The monomer–dimer gas on a two-dimensional net with coordination 3, 4, 5 and 6

The infinite net has sites A to E in each cell (r₁,r₂). The bonds are A–A(0,1), A–C, A–C(0,−1), A–D, A–D(0,−1), B–D, B–D(0,−1), B–E, B–E(0,−1), C–C(0,1), C–E(−1,0), D–D(0,1) and their translates, where a bare letter means cell 0. Dimers cover bonds, no two sharing a site, with activity z = 1/2. Bound the pressure p = lim (ln Z)/N per site.

Bounds are rounded outwards (lower ones down, upper ones up). Gaps and percentages come from the printed numbers.

By Heilmann–Lieb the matching polynomial's roots are real, with squares x ≤ 4(6 − 1) = 20. So p is the mean of g(x) = ½ ln(1 + (1/2)x), whose derivatives alternate in sign. By Godsil, ⟨xᵏ⟩ counts closed walks of length 2k on the tree of self-avoiding paths.

From A, the paths of 1, 2, … steps number 6, 28, 106, 366, 1260, and the closed walks of 2, 4, … steps 6, 6² + 4×5 + 2×4 = 64, 6³ + 2×6×28 + 4×5² + 2×4² + 106 = 790, then 10384 and 141274.
From B, the paths of 1, 2, … steps number 4, 14, 58, 226, 842, and the closed walks of 2, 4, … steps 4, 4² + 2×5 + 2×2 = 30, 4³ + 2×4×14 + 2×5² + 2×2² + 58 = 292, then 3290 and 40486.
From C, the paths of 1, 2, … steps number 5, 20, 80, 312, 1134, and the closed walks of 2, 4, … steps 5, 5² + 2×5 + 2×4 + 2 = 45, 5³ + 2×5×20 + 2×5² + 2×4² + 2² + 80 = 491, then 5927 and 76073.
From D, the paths of 1, 2, … steps number 6, 26, 96, 344, 1198, and the closed walks of 2, 4, … steps 6, 6² + 4×5 + 2×3 = 62, 6³ + 2×6×26 + 4×5² + 2×3² + 96 = 742, then 9526 and 127424.
From E, the paths of 1, 2, … steps number 3, 10, 42, 174, 672, and the closed walks of 2, 4, … steps 3, 3² + 2×3 + 4 = 19, 3³ + 2×3×10 + 2×3² + 4² + 42 = 163, then 1677 and 19377.
With five rings of 3 bonds per cell, the mean first departs from that on the tree of all non-reversing paths at k = 3: 2508/5 − 6×5/5 = 2478/5.

For k = 0, 1, …, the moments mₖ = ⟨xᵏ⟩ begin 1, 24/5, 44, 2478/5, 30804/5, 404634/5, 1099790, 76429972/5. The means of (20 − x)xᵏ begin 76/5, 52, 1922/5, 18756/5, 211446/5, 518746.

A Gauss, Radau or Lobatto rule replaces the spectrum by a few weighted nodes with the same moments up to order K, fixing none, one or both ends of x's range as nodes. The others are the roots of a polynomial that is orthogonal under the weight which vanishes at those ends. The rule integrates a Hermite interpolant of g, whose remainder has one sign, so rules with a node at 0 give lower bounds and the others upper bounds.
K = 1: Lobatto gives (19/25) g(0) + (6/25) g(20), so p ≥ 0.287.
   Gauss gives g(24/5), so p ≤ 0.612.
K = 2: Radau gives (131/275) g(0) + (144/275) g(55/6), so p ≥ 0.450.
   Radau gives 0.9168 g(65/19) + (131/1575) g(20) ≈ 0.457 + 0.100, so p ≤ 0.557.
K = 3: Lobatto gives 0.4083 g(0) + 0.5579 g(961/130) + 0.033777 g(20) ≈ 0 + 0.431 + 0.040, so p ≥ 0.471.
   Gauss, from the roots of 262x² − 3555x + 5536, gives 0.6988 g(1.795) + 0.3012 g(11.77) ≈ 0.224 + 0.291, so p ≤ 0.515.
K = 4: Radau, from the roots of 2768x² − 48534x + 159099, gives 0.3012 g(0) + 0.5000 g(4.364) + 0.1988 g(13.17) ≈ 0 + 0.289 + 0.201, so p ≥ 0.490.
   Radau, from the roots of 19618x² − 231434x + 295619, gives 0.6385 g(1.457) + 0.3479 g(10.34) + 0.01364 g(20) ≈ 0.1747 + 0.3165 + 0.0164, so p ≤ 0.508.
K = 5: Lobatto, from the roots of 295619x² − 4731732x + 13652919, gives 0.27507 g(0) + 0.48570 g(3.7764) + 0.23407 g(12.230) + 0.0051610 g(20) ≈ 0 + 0.2576 + 0.2296 + 0.0062, so p ≥ 0.4934.
   Gauss, from the roots of 239639x³ − 5112048x² + 26124567x − 19232898, gives 0.49944 g(0.88219) + 0.35326 g(6.5405) + 0.1473 g(13.91) ≈ 0.09125 + 0.25641 + 0.15274, so p ≤ 0.5004.

Gaps are relative to the last row's midpoint, p ≈ 0.498, and some odd K are skipped.
K | p ≥ | p ≤ | gap/p
6 | 0.4964 | 0.4994 | 0.60%
7 | 0.4968 | 0.4982 | 0.28%
8 | 0.49736 | 0.49793 | 0.11%
10 | 0.49754 | 0.49766 | 0.024%
12 | 0.497581 | 0.497605 | 0.0048%
These rules and 12 exact moments took 2 s. The Mayer series begins 6/5 − 11/4 + 413/40 − 7701/160 ≈ −39.36, with growing terms. Over a range of z, K = 8 gives:
z | p ≥ | p ≤
1/8 | 0.205805 | 0.205808
1/4 | 0.330795 | 0.330843
1/2 | 0.49736 | 0.49793
1 | 0.7023 | 0.7059
2 | 0.938 | 0.952
5 | 1.281 | 1.326

The covered share of the sites is ρ = ⟨zx/(1 + zx)⟩. Its derivatives in x alternate too, and the rules without the top node are Padé approximants. These are the first few.
ρ ≤ 24z/(5 + 24z) ≤ 0.7059
ρ ≥ 144z/(30 + 275z) ≥ 0.4298
ρ ≤ (6288z + 27680z²)/(1310 + 17775z + 27680z²) ≤ 0.5880
ρ ≥ (66432z + 555856z²)/(13840 + 242670z + 795495z²) ≥ 0.5154
K = 12 gives 0.54015 ≤ ρ ≤ 0.54037. The Bethe approximation, which ignores rings, gives p ≈ 0.4987, and that lies 0.22% of p above the upper bound.